Is there a gap in a qutrit chain with the moves 01 ↔ 10, 02 ↔ 11 and 12 ↔ 21?

Each site of an infinite chain has the states |0⟩, |1⟩, |2⟩, and H = Σhᵢ, where hᵢ acts on 2 consecutive sites as P₁ + P₂ + P₃ + P₄, with orthogonal projectors on
P₁: |01⟩ − 2|10⟩
P₂: |02⟩ − 2|11⟩
P₃: 3|12⟩ − 2|21⟩
P₄: |20⟩
Bound Δ, the infimum of the positive spectrum over all finite defects and domain walls between zero-energy states.

All bounds are rounded outwards (lower ones down, upper ones up). The percentage width comes from the printed bounds, as does the percentage after “at least”, which is rounded down.

The moves conserve the count N(1) + 2N(2). Up to period 3, the repeating patterns on which no term acts are 0 and 2.

Upper bounds. H maps a finite defect in such patterns only to other shapes and positions of it, and any positive level among these is at least Δ (z is the Bloch phase per step, tried at ±1). A search of hundreds of defects for low levels gave these examples:
- …000 1 000… only hops, in steps of 1. On it 5H = 5 − 2z − 2z⁻¹. At z = 1 this is 1/5.
- …222 1 222… only hops, in steps of 1. On it 13H = 13 − 6z − 6z⁻¹. At z = 1 this is 1/13.

On 3 sites, h₁+h₂ splits the strings on which it acts into connected classes:
001 010 100: [[1,−2,0], [−2,5,−2], [0,−2,4]]/5, eigenvalues 0, 3/5, 7/5
002 011 020 101 110: [[1,−2,0,0,0], [−2,5,0,−2,0], [0,0,6,0,−2], [0,−2,0,5,−2], [0,0,−2,−2,8]]/5, characteristic polynomial (x − 1)(625x⁴ − 2500x³ + 3025x² − 1050x + 4), eigenvalues 0.00385, 0.591, 1, 1.41, …
012 021 102 111: [[58,−30,−26,0], [−30,33,0,−26], [−26,0,65,−26], [0,−26,−26,104]]/65, characteristic polynomial 1625x⁴ − 6500x³ + 8125x² − 3250x + 64, eigenvalues 0.0208, 0.797, 1.20, 1.98
022 112 121 202 211: [[13,−26,0,0,0], [−26,97,−30,0,0], [0,−30,65,0,−30], [0,0,0,78,−26], [0,0,−30,−26,72]]/65, characteristic polynomial (x − 1)(4225x⁴ − 16900x³ + 20225x² − 6650x + 324), eigenvalues 0.0587, 0.428, 1, 1.57, …
120 201 210: [[110,0,−30], [0,78,−26], [−30,−26,72]]/65, characteristic polynomial (x − 2)(65x² − 130x + 56), eigenvalues (65 − 3√65)/65, (65 + 3√65)/65, 2
122 212 221: [[9,−6,0], [−6,13,−6], [0,−6,4]]/13, eigenvalues 0, 7/13, 19/13
200 (and 1 more with this spectrum): 1

Lower bounds. Let εₘ be the least nonzero level of m consecutive terms with open ends. Terms more than 1 apart commute, so their products are ≥ 0, and ‖h‖ ≤ 1. Squaring the block and adding its translates, as Knabe did, then gives Δ ≥ (mεₘ − 1)/(m − 1), which no length below makes positive. More flexibly, a semidefinite program makes Σᵢⱼhᵢhⱼ/(m − |i − j|) − γΣhᵢ/m + Y⊗1 − 1⊗Y ≥ 0 on the block, where Y acts on the excited states of m − 1 terms, within each class of strings that they connect. Over all translates Y cancels and only distant products are missing, so H² ≥ γH and Δ ≥ γ.
m | largest matrix | εₘ ≥ | in the class of | unknowns in Y | γ | seconds
2 | 5 | 0.00385 | 002 | 4 | fails (≈ −0.93) | 0.02
3 | 12 | 0.00409 | 0002 | 54 | fails (≈ −0.0053) | 0.03
4 | 30 | 0.00410 | 00002 | 371 | 0.0531 | 0.2
5 | 76 | 0.00410 | 000002 | 2625 | 0.0694 | 4
6 | 196 | 0.00410 | 0000002 | – | not run | 0.1

What mattered at m = 4. Each version of that inequality is limited by a worst block state (uncertified), whose products at distance 0, 1, … add up to about the best γ, in units of its energy. With Y = 0 it has <1, 2, 52, 46% of its energy on successive terms, whereas Y forces equal shares.
version | % of its energy in the leading parts of h | products by distance | γ
Y = 0 | P₁: 48, P₂: 43, P₄: 9 | 1.000, −1.354, 0.045, 0.002 | none
no products beyond distance 1 | P₃: 60, P₂: 31, P₁: 9, the rest: <1 | 1.000, −1.085 | none
full | P₃: 60, P₂: 36, P₁: 3, P₄: 1 | 1.0000, −1.0249, 0.0754, 0.0027 | 0.0531

So 0.0694 ≤ Δ ≤ 1/13, a width of 9.8% of the upper bound. The level ε₆ ≤ 0.00411, with ≈0, ≈0, <1, 3, 52, 45% of its energy on successive terms, lies at least 94% below Δ: the ends put it inside the bulk gap.